Exactly solvable pieces for the SU(4) Heisenberg model on a 1/5-depleted body-centred cubic lattice, J = (1, 2/3)

SU(4) spins, each with four colours, sit on an infinite body-centred cubic lattice with 1/5 of its sites removed. Its 3D cell has four sites (A1 to A4), and A2(1,0,0) is A2 shifted by (1,0,0) cells. Each cell's twelve bonds form two symmetry classes:
class 1, J₁ = 1: A1–A2, A1–A2(1,0,0), A1–A4, A1–A4(1,0,0), A2–A3, A2–A3(−1,0,0), A3–A4, A3–A4(1,0,0) (making one-dimensional strands)
class 2, J₂ = 2/3: A1–A3(0,−1,0), A1–A3(1,−1,0), A2–A4(0,0,−1), A2–A4(−1,0,−1) (making chains)
H = Σ J Pᵢⱼ counts each bond once, and Pᵢⱼ swaps two sites' colours. Bound the ground-state energy per site, e.

Decimal bounds are rounded outwards (lower ones down, upper ones up). Gaps and percentages come from the printed numbers.

Let pₖ be the mean of ⟨P⟩ over class k. The classes have 2 and 1 bonds per site, so e = 2p₁ + (2/3)p₂. An operator inequality on a small piece, averaged over its symmetry copies, constrains p₁ and p₂ in any state. Minimizing e under such constraints gives a lower bound. A piece's sites are numbered as listed. The sum C of all swaps within a set equals Σ (column − row) over the boxes of its Young diagram, which has at most four rows, and subsets' diagrams combine by the Littlewood–Richardson rule. Diagrams are given by row lengths, in the order of the C terms.

Single bonds allow −1 ≤ p₁, p₂ ≤ 1, so e ≥ −8/3, with the optimum p = (−1, −1).

Stars.
(a) On the four-arm star {A1, A2, A4, A2(1,0,0), A4(1,0,0)}, P₁₂+P₁₃+P₁₄+P₁₅ = C(1…5) − C(2…5) has minimum −3, at [2,1³] [2,1,1] (C = −5, −2), and next −2, for example at [2,2,1] [2,2] (C = −2, 0). Its four bonds of class 1 give 4p₁ ≥ −3, which the last optimum's −4 violates.
(b) On the six-arm star {A1, A2, A4, A2(1,0,0), A3(0,−1,0), A4(1,0,0), A3(1,−1,0)}, P₁₂+P₁₃+P₁₄+P₁₅+P₁₆+P₁₇ = C(1…7) − C(2…7) has minimum −3, at [2³,1] [2³] (C = −6, −3), [3,2,1,1] [3,2,1] (C = −3, 0) and [4,1³] [4,1,1] (C = 0, 3), and next −2. Its bonds 1–2, 1–3, 1–4, 1–6 (class 1) and 1–5, 1–7 (class 2) give 4p₁ + 2p₂ ≥ −3, which the last optimum's −6 violates.
By (a) and (b), e = (1/6)(4p₁) + (1/3)(4p₁ + 2p₂) ≥ −1/2 − 1 = −3/2, now at p = (−3/4, 0).

Complete multipartite pieces.
(c) On the complete bipartite graph of 2 + 4 sites {A1, A3, A2, A4, A2(1,0,0), A4(1,0,0)}, P₁₃+P₁₄+P₁₅+P₁₆+P₂₃+P₂₄+P₂₅+P₂₆ = C(1…6) − C(3…6) − C(1,2) has minimum −4, at [2,2,1,1] [2,2] [1,1] (C = −5, 0, −1), [3,1³] [3,1] [1,1] (C = −3, 2, −1), [2,2,1,1] [2,1,1] [2] (C = −5, −2, 1) and others, and next −3. Its eight bonds of class 1 give 8p₁ ≥ −4, which the last optimum's −6 violates.
By (b) and (c), e = (1/3)(4p₁ + 2p₂) + (1/12)(8p₁) ≥ −1 − 1/3 = −4/3, now at p = (−1/2, −1/2).

Trial states give upper bounds.
A group of n sites, antisymmetrized in n colours, has P = −1 inside. Between groups of n and m sites with s colours in common, ⟨P⟩ = s/(nm).
Colour {A1, A4} with 1,2 and {A2, A3} with 3,4, and repeat in every cell. Then p₁ = (2 × (−1) + 4 × 0 + 2 × 1/2)/8 = −1/8 and p₂ = 0, so e ≤ −1/4 = −0.25.
Colour {A1, A2, A3, A4} with 1,2,3,4, and repeat in every cell. Then p₁ = (4 × (−1) + 4 × 1/4)/8 = −3/8 and p₂ = 1/4, so e ≤ −7/12 < −0.5833.
Random colours have e = 2/3, and the second state gains 5/4 on that.

Each row keeps the pieces above it, except in the last column. Gaps run from the exact fractions above to the −7/12 of the second state, relative to that gain.
pieces added | inequalities kept for these pieces (the strongest for each left side) | e ≥ | gap | e ≥ from these and single bonds
single bonds | 4 | −2.6667 | 167% | −2.6667
stars | 6 | −1.5000 | 73% | −1.5000
complete multipartite pieces | 3 | −1.3334 | 60% | −1.6667
The last column also rests on:
  for complete multipartite pieces, e = (2/3)p₂ + (1/4)(8p₁) ≥ −2/3 − 1 = −5/3
Of the inequalities kept in all rows together, six aren't printed above, as no bound in the table needs them.

So −1.3334 ≤ e ≤ −0.5833. The second state leaves slack 2 in (b) and 1 in (c). Multiplied by 1/3 and 1/12, that is 89% and 11% of the gap of 3/4. With e ≤ −7/12, the inequalities above force −0.500 ≤ p₁ ≤ 0.042; p₂ ≤ 0.625.

With unweighted pieces alone, the bound depends on the number of colours as follows:
colours | inequalities that decide | e ≥
2 | 4p₁ ≥ −1 (four-arm star); 4p₁ + 2p₂ ≥ −1 (six-arm star) | −1/2
3 | 4p₁ ≥ −2 (four-arm star); 4p₁ + 2p₂ ≥ −2 (six-arm star) | −1
4 | 4p₁ + 2p₂ ≥ −3 (six-arm star); 8p₁ ≥ −4 (complete bipartite graph of 2 + 4 sites) | −4/3
5 | 4p₁ + 2p₂ ≥ −4 (six-arm star); 8p₁ ≥ −6 (complete bipartite graph of 2 + 4 sites) | −11/6
6 | p₁ ≥ −1 (bond); 4p₁ + 2p₂ ≥ −5 (six-arm star) | −7/3
8 | p₁ ≥ −1 (bond); p₂ ≥ −1 (bond) | −8/3